Proving the ground-state spin of ions of spin 1 and 3/2 joined by a ligand at 95° as the crystal field varies

The cluster has seven orbitals and nine electrons, with model parameters in eV:
- ion A: orbitals d₁ and d₂ at ε = −1.8; U = 4, J = 0.6
- ligand L: orbitals x and y at ε = −8; U = 4, J = 0.8
- ion B: orbitals d₁, d₂ and d₃ at ε = −4.6; U = 4, J = 0.6
Each atom has Σ εᵢnᵢ + U Σ nᵢ↑nᵢ↓, plus Kanamori's (U − 5J/2)nᵢnⱼ − 2J Sᵢ·Sⱼ + J(c†ᵢ↑c†ᵢ↓cⱼ↓cⱼ↑ + h.c.) for each pair of its orbitals. The hopping −t Σσ (c†ᵢσ cⱼσ + h.c.) has t = 0.88 for A(d₁)–L(x); t = −0.88 for B(d₁)–L(x); t = 0.81 for A(d₁)–L(y) and B(d₁)–L(y).

Let H(λ) be this Hamiltonian with λ eV added to the levels of A(d₂) and B(d₂). E(S) is the finite model's lowest energy with nine electrons and total spin S. Which spin is lowest at each point of 2 ≤ λ ≤ 4?

Lower bounds are rounded down, intervals where the spin is proved are rounded inwards, and those that contain a crossing outwards. Percentages come from the printed intervals.

Values on a grid prove nothing in between, but each E is a minimum of functions linear in λ, and so is concave. It therefore lies above the chord through any two lower bounds, between their points, and below the straight line ⟨H(λ)⟩ of any one trial state, whose slope is that state's occupation of the raised orbitals. The lower bounds below come from verified Cholesky factorizations (the numbers of multiplets are 490 for S = 1/2 and 224 for S = 3/2; 0.2 s in all), and the lines from the lowest state at each point, rounded upwards.

λ | E(1/2) ≥ | line above E(1/2) | E(3/2) ≥ | line above E(3/2) | other spins ≥
2 | −21.1381 | −25.138 + 2.0001λ | −21.1688 | −23.2766 + 1.054λ | −21.1393
2.2 | −20.8741 | −21.0478 + 0.0791λ | −20.9591 | −23.2552 + 1.0438λ | −20.7393
2.288 | −20.8674 | −21.0341 + 0.073λ | −20.8674 | −23.2471 + 1.0401λ | −20.5633
4 | −20.7968 | −20.8899 + 0.0233λ | −19.1178 | −23.1659 + 1.0121λ | −17.1393

The lines above E(3/2) from λ = 2 and 2.2 meet at λ ≈ 2.098, at a height of −21.0653. The nearest rival chord, under E(1/2), is at −21.0087 there and clears both ends too, so S = 3/2 on that whole interval. Between λ = 4 and 2.288, the chord under E(3/2) minus the line −20.8899 + 0.0233λ above E(1/2) goes from 1.6789 to −0.0308104, which gives S = 1/2 from 4 down to 2.319. The points were chosen one at a time, each near the middle of a long stretch that was still open. Using every interval's chords and the lines from its two ends, they decide this much:

point added | proved | share of the range left open
2 and 4 | S = 3/2 on (2, 2.03); S = 1/2 on (2.33, 4) | 15%
2.2 | S = 3/2 on (2, 2.2846); S = 1/2 on (2.2904, 4) | 0.29%
2.288 | S = 3/2 on (2, 2.28794); S = 1/2 on (2.28835, 4) | 0.021%

The quartet and the doublet cross somewhere in 2.28794 ≤ λ ≤ 2.28835. At λ = 2.288 their lines' slopes are 1.0401 and 0.073, so raising λ favours the doublet.